N-representability conditions along a potential curve: starting from 6 electrons in 5 orbitals of the molecule CC1(F)CS1

We compare three geometries.
A. The molecule C₃H₅FS (SMILES CC1(F)CS1, with its heavy atoms numbered from the left). Bond lengths in Å: C2–C4 1.48; C4–S 1.81.
B. The molecule C₃H₅FS, with its C2–C4 bond stretched from 1.48 to 1.70 Å. Bond lengths in Å: C4–S 1.81.
C. The molecule C₃H₅FS, with its C2–C4 bond stretched from 1.48 to 2.10 Å. Bond lengths in Å: C4–S 1.78.

We keep 6 electrons in 5 localized RHF/6-31G orbitals, and freeze the other 42. Filled in the mean field: 1 = σ(C4–S), 2 = p(S), 3 = σ(C2–C4). Empty: 4 = σ*(C2–C4), 5 = σ*(C4–S).

H = Σ h_pq E_pq + ½ Σ (pq|rs)(E_pq E_rs − δ_qr E_ps), where E_pq = a_p†a_q + b_p†b_q, and a and b annihilate up and down electrons. Our bounds are for this finite model, defined by these rounded integrals, with h_pq = h_qp, (pq|rs) = (qp|rs) = (rs|pq) and all others zero. Repulsion integrals under 15 were replaced by their mean field. All energies are in millihartree. H leaves out the nuclear repulsion and the frozen electrons' energy, which change with the geometry, so only the gaps can be compared between geometries. Each integral is given at A/B/C.
h11 = −2673/−2687/−2768, h22 = −2107/−2118/−2142, h33 = −2800/−2509/−2111, h44 = −1837/−1885/−1808, h55 = −2059/−2045/−2019, h12 = 1/1/1, h13 = −253/−231/−128, h14 = 22/23/88, h15 = −70/−61/−40, h23 = −3/−2/−2, h34 = 115/131/151, h35 = −58/−22/0, h45 = 18/32/30
(11|11) = 534/552/582, (11|22) = 375/378/385, (11|33) = 389/375/368, (11|44) = 389/379/360, (11|55) = 487/497/516, (22|22) = 467/469/471, (22|33) = 263/262/260, (22|44) = 260/260/262, (22|55) = 361/364/372, (33|33) = 698/604/456, (33|44) = 631/567/455, (33|55) = 400/378/358, (44|44) = 621/574/490, (44|55) = 405/387/356, (55|55) = 487/491/502
(12|12) = 21/22/24, (13|13) = 18/16/23, (14|14) = 0/0/16, (15|15) = 129/131/130, (25|25) = 17/17/19, (34|34) = 155/158/153, (35|35) = 17/0/0, (45|45) = 19/17/16
(11|13) = 27/21/0, (11|14) = −22/−23/−31, (11|15) = 30/33/38, (11|34) = −58/−66/−76, (11|35) = 18/0/0, (11|45) = −18/−16/0, (22|13) = 17/16/0, (22|14) = 0/0/−17, (22|15) = −77/−77/−76, (33|13) = 21/25/22, (33|15) = 96/82/67, (33|35) = 22/22/0, (33|45) = −16/−16/−16, (44|13) = 17/20/24, (44|15) = 102/90/64, (44|34) = 0/15/32, (44|35) = 17/18/0, (44|45) = 0/−15/−15, (55|13) = 20/16/0, (55|14) = −16/−18/−26, (55|15) = 49/47/46, (55|34) = −73/−77/−82, (55|35) = 15/0/0, (55|45) = −15/−15/0
(12|25) = −17/−17/−19, (13|34) = 0/0/22, (13|35) = 15/0/0, (13|45) = −15/0/0, (15|34) = −54/−57/−61, (15|45) = 0/0/−17, (35|45) = −16/0/0

We want one set of conditions that bounds the energy E of the lowest singlet well at all three geometries. Which are needed where? The variational 2-RDM (two-electron reduced density matrix) lower bound, or bootstrap, is a semidefinite program. Its unknowns are the one- and two-body moments (expectation values), and it minimizes ⟨H⟩ under conditions that the true state meets. The moments that it finds, the minimizer, need not be those of any state. They can be taken real, and averaged over spin rotations. We start with the sum rules ⟨N⟩ = 6, ⟨E_pq N⟩ = 6⟨E_pq⟩ and ⟨S²⟩ = 0, and with ⟨O†O⟩ ≥ 0 for every O that removes two electrons (the P condition), adds two (Q) or moves one (G). At each step we try further conditions, going on to larger ones, up to a limit, if none gains much. We shortlist them by their results, and from that list keep the cheapest that lowers the largest gap at least two thirds as much as the best.

For orbital 1, say, α1 = a1†a1, β1 = b1†b1, α1′ = 1 − α1, n1 = E11, m1 = 2 − n1, S1 is its spin, and z1, s1 and d1 project on zero, single and double occupation. Numbers are computed in floating point unless they are called proved. Proved bounds are rounded outwards. Unproved energies and gains can be off by 1 in their last digit, as we round them so that they add up. Working uses the printed numbers, an expectation value given without working uses the unrounded moments, and a 0 may be a small number rounded.

The upper bounds come from trial states. Their main configurations are given as the number of electrons in each orbital, with their weights rounded down.
At A, the lowest singlet eigenvector is at −9463.582, with 22200 97.8%, 02202 1.1%, 22020 0.63%, 12111 0.27%, 12102 0.04%, 20202 0.02%.
At B, the lowest singlet eigenvector is at −9058.862, with 22200 97.0%, 22020 1.4%, 02202 1.0%, 12111 0.35%, 12120 0.03%, 12102 0.02%.
At C, the lowest singlet eigenvector is at −8629.645, with 22200 93.7%, 22020 4.7%, 02202 0.73%, 12111 0.42%, 22110 0.09%, 12120 0.08%.

Step 1. P, Q and G leave gaps of 0.639, 0.531 and 1.017.

We look at A. We show a few of the moments, rounded, in units of 10⁻⁴. We mostly pick ones that differ a lot from the trial state's, or that a test below depends on.
moment | meaning | trial state | minimizer
m1m3 | holes in σ(C4–S) times holes in σ(C2–C4) | 37 | 84
m1n4 | holes in σ(C4–S) times electrons in σ*(C2–C4) | 35 | 81
m3n5 | holes in σ(C2–C4) times electrons in σ*(C4–S) | 46 | 98
n4n5 | electrons in σ*(C2–C4) times electrons in σ*(C4–S) | 33 | 87
E43² | a pair from σ(C2–C4) to σ*(C2–C4) | −1603 | −1632
E51² | a pair from σ(C4–S) to σ*(C4–S) | −2126 | −2160
E13E54 | electrons from σ(C2–C4) to σ(C4–S) and from σ*(C2–C4) to σ*(C4–S) | 11 | 32
Against the trial state, the minimizer changes the terms of H that move no electrons by +1.21. Among the others, it saves most on moving a pair from σ(C2–C4) to σ*(C2–C4) (−0.45), then a pair from σ(C4–S) to σ*(C4–S) (−0.44), then two electrons from σ(C4–S) and σ(C2–C4) to σ*(C2–C4) and σ*(C4–S) (−0.38).
With K = n4 + n5 electrons excited, ⟨K(K − 1)⟩/⟨K⟩ would be 1 for double excitations alone. It is 1.02 in the trial state and 1.25 in the minimizer, whose excitations come in larger bunches.

To find the numbered tests, we scan thousands of simple inequalities at the minimizer, and pick a few that it breaks, favouring short ones with a large estimated gain.

Erdahl's T1 condition is ⟨O†O + OO†⟩ ≥ 0 for any sum O of products of three annihilators. The three-body terms cancel.
(1) This tests the amplitude for moving two electrons from σ(C4–S) and σ*(C2–C4) to σ(C2–C4) and σ*(C4–S) with the T1 operators u = a3b4a5, v = a1a5b5 and w = a1a4b4, writing (u,v) for ⟨u†v + vu†⟩.
(u,u) = ⟨α3β4α5 + α3′β4′α5′⟩ = ⟨½ m3 − ¼ m3n4 − ¼ m3n5 + ¼ n4n5 − ⅓ S3·S4 + ⅓ S3·S5 − ⅓ S4·S5⟩ = ½(172) − ¼(306) − ¼(98) + ¼(87) − ⅓(−20) + ⅓(7) − ⅓(−7) ≈ 18.1
(v,v) = ⟨α1α5β5 + α1′α5′β5′⟩ = ⟨½ m1 + d5 − ½ m1n5⟩ = ½(273) + 129 − ½(516) = 7.5
(w,w) = ⟨α1α4β4 + α1′α4′β4′⟩ = ⟨½ m1 + d4 − ½ m1n4⟩ = ½(273) + 68 − ½(81) = 164
(u,v) = ⟨−a1†b5†b4a3⟩ = ⟨−⅓ E13E54 − ⅙ E53E14⟩ = −⅓(32) − ⅙(23) = −14.5
(u,w) = ⟨−a3†a5†a4a1⟩ = ⟨−⅙ E31E54 + ⅙ E51E34⟩ = −⅙(180) + ⅙(−206) ≈ −64
(v,w) = ⟨a5†b5†b4a4⟩ = ⟨½ E54²⟩ = ½(19) = 9.5
For O = 3u + 2v + w, (O,O) = 9(18.1) + 4(7.5) + 164 + 12(−14.5) + 6(−64) + 4(9.5) ≈ −163, which is impossible. The trial state gives 28.5. Mixing in 163/191.5 ≈ 85% of the trial state would repair it, so alone it can close at most that much of the gap.

We look at B.
moment | meaning | trial state | minimizer
d4 | σ*(C2–C4) doubly occupied | 147 | 150
m3n5 | holes in σ(C2–C4) times electrons in σ*(C4–S) | 53 | 174
n4n5 | electrons in σ*(C2–C4) times electrons in σ*(C4–S) | 47 | 171
S4·S5 | spin correlation of σ*(C2–C4) and σ*(C4–S) | −1 | 21
E51E43 | electrons from σ(C4–S) to σ*(C4–S) and from σ(C2–C4) to σ*(C2–C4) | 1200 | 1283
Against the trial state, the minimizer changes the terms of H that move no electrons by +0.77. Among the others, it saves most on moving two electrons from σ(C4–S) and σ(C2–C4) to σ*(C2–C4) and σ*(C4–S) (−0.94), then a pair from σ(C2–C4) to σ*(C2–C4) (−0.37).
⟨K(K − 1)⟩/⟨K⟩ is 1.43, against 1.03 in the trial state.

(2) The spin of σ*(C4–S) can couple to σ*(C2–C4) only while that holds one electron, and S4·S5 is −¾ in a singlet and ¼ in a triplet. So S4·S5 ≤ ¼ s4.
⟨¼ s4 − S4·S5⟩ = ¼(42) − 21 = −10.5, which is impossible. The trial state gives 10.2.

We look at C.
moment | meaning | trial state | minimizer
m3n5 | holes in σ(C2–C4) times electrons in σ*(C4–S) | 70 | 199
n4n5 | electrons in σ*(C2–C4) times electrons in σ*(C4–S) | 67 | 199
S4·S5 | spin correlation of σ*(C2–C4) and σ*(C4–S) | 1 | 26
E41² | a pair from σ(C4–S) to σ*(C2–C4) | −131 | −408
E41E53 | electrons from σ(C4–S) to σ*(C2–C4) and from σ(C2–C4) to σ*(C4–S) | −678 | −1023
Against the trial state, the minimizer changes the terms of H that move no electrons by +1.51. Among the others, it saves most on moving two electrons from σ(C4–S) and σ(C2–C4) to σ*(C2–C4) and σ*(C4–S) (−1.73).
⟨K(K − 1)⟩/⟨K⟩ is 1.23, against 1.03 in the trial state.

(3) This tests the amplitude for moving two electrons from σ(C4–S) and σ*(C2–C4) to σ(C2–C4) and σ*(C4–S) with the T1 operators u = a3b4a5, v = a1b3a5 and w = a1a4b4.
(u,u) = ⟨α3β4α5 + α3′β4′α5′⟩ = ⟨½ m3 − ¼ m3n4 − ¼ m3n5 + ¼ n4n5 − ⅓ S3·S4 + ⅓ S3·S5 − ⅓ S4·S5⟩ = 8
(v,v) = ⟨α1β3α5 + α1′β3′α5′⟩ = ⟨½ n5 + ¼ m1m3 − ¼ m1n5 − ¼ m3n5 − ⅓ S1·S3 + ⅓ S1·S5 − ⅓ S3·S5⟩ = 7
(w,w) = ⟨α1α4β4 + α1′α4′β4′⟩ = ⟨½ m1 + d4 − ½ m1n4⟩ = 508
(u,v) = ⟨a3†b4†b3a1⟩ = ⟨−⅙ E41m3 + ⅓ E43E31⟩ = −15
(u,w) = ⟨−a3†a5†a4a1⟩ = ⟨−⅙ E31E54 + ⅙ E51E34⟩ = −93
(v,w) = ⟨−a4†b4†b3a5⟩ = ⟨−½ E43E45⟩ = 1
For O = 6u + 4v + w, (O,O) = 36(8) + 16(7) + 508 + 48(−15) + 12(−93) + 8(1) = −920, which is impossible. The trial state gives 224.

T2 is like T1, but for products of a creator followed by two annihilators. Braces limit O to some orbitals. Three sets in braces give the orbitals for each of O's three factors. Doublet or quartet limits O to that spin. We can ask that a few orbitals have a positive reduced density matrix, with only the electron numbers and spins that the other orbitals can complete. Its higher moments are new unknowns, shared with any other condition on those orbitals.
A condition's cost is its number of Lagrange multipliers: one for an equation or inequality, and r(r + 1)/2 for each spin block with r rows, which makes 1000 for P, Q and G. Its gain is the rise in the bound when we add it and solve again.
To search for good orbitals for a type of condition, we estimate the gains of many choices at one geometry, solve with up to three of the most promising, and list the best at that geometry. Other candidates may just take the orbitals of a numbered test. In all we solve with 15 conditions, and list 7.
condition | cost | gain at A | gain at B | gain at C | largest gap
(1) alone | 1 | 0.071 | 0.006 | 0.000 | 1.017
quartet T2 on {2,4} | 3 | 0.001 | 0.001 | 0.002 | 1.015
(3) with any coefficients | 6 | 0.076 | 0.139 | 0.106 | 0.911
density matrix of {1,3} | 15 | 0.000 | 0.047 | 0.015 | 1.002
(2) for every choice of orbitals | 20 | 0.001 | 0.024 | 0.012 | 1.005
T2 on {3,4}†{5}{1,5} | 24 | 0.022 | 0.136 | 0.040 | 0.977
quartet T2 on {1,3,4} | 45 | 0.177 | 0.066 | 0.226 | 0.791
We keep quartet T2 on {1,3,4}, and the gaps become 0.462, 0.465 and 0.791.

Step 2. The largest gap is at C. The unit is now 10⁻⁵.
moment | meaning | trial state | minimizer
z2 | p(S) empty | 33 | 41
m3n5 | holes in σ(C2–C4) times electrons in σ*(C4–S) | 700 | 1766
n4n5 | electrons in σ*(C2–C4) times electrons in σ*(C4–S) | 672 | 1776
S2·S4 | spin correlation of p(S) and σ*(C2–C4) | 0 | −16
E51E43 | electrons from σ(C4–S) to σ*(C4–S) and from σ(C2–C4) to σ*(C2–C4) | 12952 | 14322
⟨K(K − 1)⟩/⟨K⟩ is 1.19, against 1.03 in the trial state.

(4) An odd number of electrons in σ*(C2–C4) leaves a net spin. With Y = n4 − 1 and T = 2 S2 + S4, Y + 2Tz is odd, so its square is at least 1, and averaging over rotations gives 3Y² + 4T² ≥ 3.
⟨Y²⟩ = ⟨1 − n4 + 2 d4⟩ = 100000 − 10434 + 2(4931) = 99428
⟨T²⟩ = ⟨3 s2 + ¾ s4 + 4 S2·S4⟩ = 3(2) + ¾(571) + 4(−16) ≈ 370
⟨3Y² + 4T² − 3⟩ = 3(99428) + 4(370) − 300000 = −236, which is impossible. The trial state gives 1.2.

(5) This tests the amplitude for moving an electron from σ*(C2–C4) to σ*(C4–S) with the T1 operators u = a3a4b4, v = a3a4b5 and w = a1a4b4.
(u,u) = ⟨α3α4β4 + α3′α4′β4′⟩ = ⟨½ m3 + d4 − ½ m3n4⟩ = 57
(v,v) = ⟨α3α4β5 + α3′α4′β5′⟩ = ⟨½ m3 − ¼ m3n4 − ¼ m3n5 + ¼ n4n5 + ⅓ S3·S4 − ⅓ S3·S5 − ⅓ S4·S5⟩ = 29
(w,w) = ⟨α1α4β4 + α1′α4′β4′⟩ = ⟨½ m1 + d4 − ½ m1n4⟩ = 5132
(u,v) = ⟨−b5†b4α3′ + b5†b4α4⟩ = ⟨½ n4E54 − ⅓ E54m3 + ⅙ E53E34⟩ = 44
(u,w) = ⟨−a3†a1 + a3†a1α4 + a3†a1β4⟩ = ⟨−½ E31 + ½ E31n4⟩ = 405
(v,w) = ⟨a3†b5†b4a1⟩ = ⟨⅓ E31E54 + ⅙ E51E34⟩ = −85
For O = 11u − 11v − w, (O,O) = 121(57) + 121(29) + 5132 − 242(44) − 22(405) + 22(−85) = −5890, which is impossible. The trial state gives 2801.

T2′ extends T2 by letting each of its two squares add its own single annihilators, on any of the same orbitals, to O.
We solve with 26 conditions, and list 11.
condition | cost | gain at A | gain at B | gain at C | largest gap
(4) alone | 1 | 0.000 | 0.003 | 0.003 | 0.788
quartet T2 on {2,4} | 3 | 0.000 | 0.003 | 0.003 | 0.788
density matrix of {2,4} | 15 | 0.000 | 0.003 | 0.003 | 0.788
T1 on {4}{1,3}{4,5} | 24 | 0.168 | 0.138 | 0.015 | 0.776
T1 on {1,3,4} | 37 | 0.008 | 0.004 | 0.026 | 0.765
T2 on {2,4} | 39 | 0.000 | 0.003 | 0.003 | 0.788
T2 on {1,5}†{3,4}{3,4} | 39 | 0.091 | 0.125 | 0.166 | 0.625
quartet T2 on {3,4,5} | 45 | 0.016 | 0.000 | 0.024 | 0.767
quartet T1 | 55 | 0.000 | 0.000 | 0.000 | 0.791
quartet T2 on {3,4}†{1,4,5}{3,4,5} | 78 | 0.219 | 0.203 | 0.342 | 0.449
T2′ on {2,4} | 81 | 0.000 | 0.003 | 0.003 | 0.788
We keep quartet T2 on {3,4}†{1,4,5}{3,4,5}, and the gaps become 0.243, 0.262 and 0.449.

Step 3. The largest gap is at C. The unit is now 10⁻⁴.
moment | meaning | trial state | minimizer
m2n4 | holes in p(S) times electrons in σ*(C2–C4) | 1 | 12
S3·S5 | spin correlation of σ(C2–C4) and σ*(C4–S) | −1 | −6
S4·S5 | spin correlation of σ*(C2–C4) and σ*(C4–S) | 1 | 4
E41² | a pair from σ(C4–S) to σ*(C2–C4) | −131 | −233
E41E53 | electrons from σ(C4–S) to σ*(C2–C4) and from σ(C2–C4) to σ*(C4–S) | −678 | −774

We solve with 19 conditions, and list 8.
condition | cost | gain at A | gain at B | gain at C | largest gap
T2 on {2,4} | 39 | 0.000 | 0.012 | 0.002 | 0.447
quartet T1 | 55 | 0.000 | 0.000 | 0.000 | 0.449
density matrix of {3,4,5} | 91 | 0.050 | 0.013 | 0.028 | 0.421
density matrix of {1,3,5} | 91 | 0.021 | 0.016 | 0.047 | 0.402
T2 on {1,3}†{1,3}{4,5} | 172 | 0.009 | 0.013 | 0.008 | 0.441
T1 on {1,3,4,5} | 220 | 0.092 | 0.045 | 0.058 | 0.391
quartet T2 on {1,3,4,5} | 300 | 0.155 | 0.113 | 0.162 | 0.287
T1 on {4,5}{1,3,5}{1,2,3,4} | 480 | 0.076 | 0.036 | 0.039 | 0.410
We keep quartet T2 on {1,3,4,5}, and the gaps become 0.088, 0.149 and 0.287.

Step 4. The largest gap is at C.
moment | meaning | trial state | minimizer
m1m3 | holes in σ(C4–S) times holes in σ(C2–C4) | 76 | 62
m1n4 | holes in σ(C4–S) times electrons in σ*(C2–C4) | 91 | 77
m2n4 | holes in p(S) times electrons in σ*(C2–C4) | 1 | 9
S1·S5 | spin correlation of σ(C4–S) and σ*(C4–S) | −32 | −36
E51E43 | electrons from σ(C4–S) to σ*(C4–S) and from σ(C2–C4) to σ*(C2–C4) | 1295 | 1376

We solve with 10 conditions, and list 5.
condition | cost | gain at A | gain at B | gain at C | largest gap
quartet T1 | 55 | 0.000 | 0.000 | 0.000 | 0.287
T2 on {2,4}†{3,4}{2,3,4} | 157 | 0.000 | 0.000 | 0.001 | 0.286
density matrices of {1,2,4}, {2,3,4} and {2,4,5} | 273 | 0.003 | 0.007 | 0.028 | 0.259
quartet T2 on {1,2,3,4} | 300 | 0.000 | 0.000 | 0.002 | 0.285
density matrix of {1,3,4,5} | 475 | 0.087 | 0.146 | 0.279 | 0.008
We keep the density matrix of {1,3,4,5}, and the gaps become 0.001, 0.003 and 0.008.

The non-parallelity error, the largest gap less the smallest, has gone from 0.486 to 0.007. For comparison, P, Q and G would leave 0.127, 0.199 and 0.337 with all of T1 at a cost of 875, or 0.000, 0.001 and 0.006 with all of T2′ at a cost of 10455.

For the conditions that we kept, the Lagrange multipliers write H as a constant plus terms with nonnegative expectation values (a sum-of-squares certificate, too long to print). Rounding them and the trial states, checking in exact arithmetic and rounding the result outwards proves −9463.584 ≤ E(A) ≤ −9463.582, −9058.866 ≤ E(B) ≤ −9058.861 and −8629.654 ≤ E(C) ≤ −8629.645.
Evaluating the certificate in the trial state shows where the remaining gap at C is, rounded so as to add up: 0.002 in Q, 0.001 in G and 0.005 in the density matrix of {1,3,4,5}. The other conditions have under 0.001 each.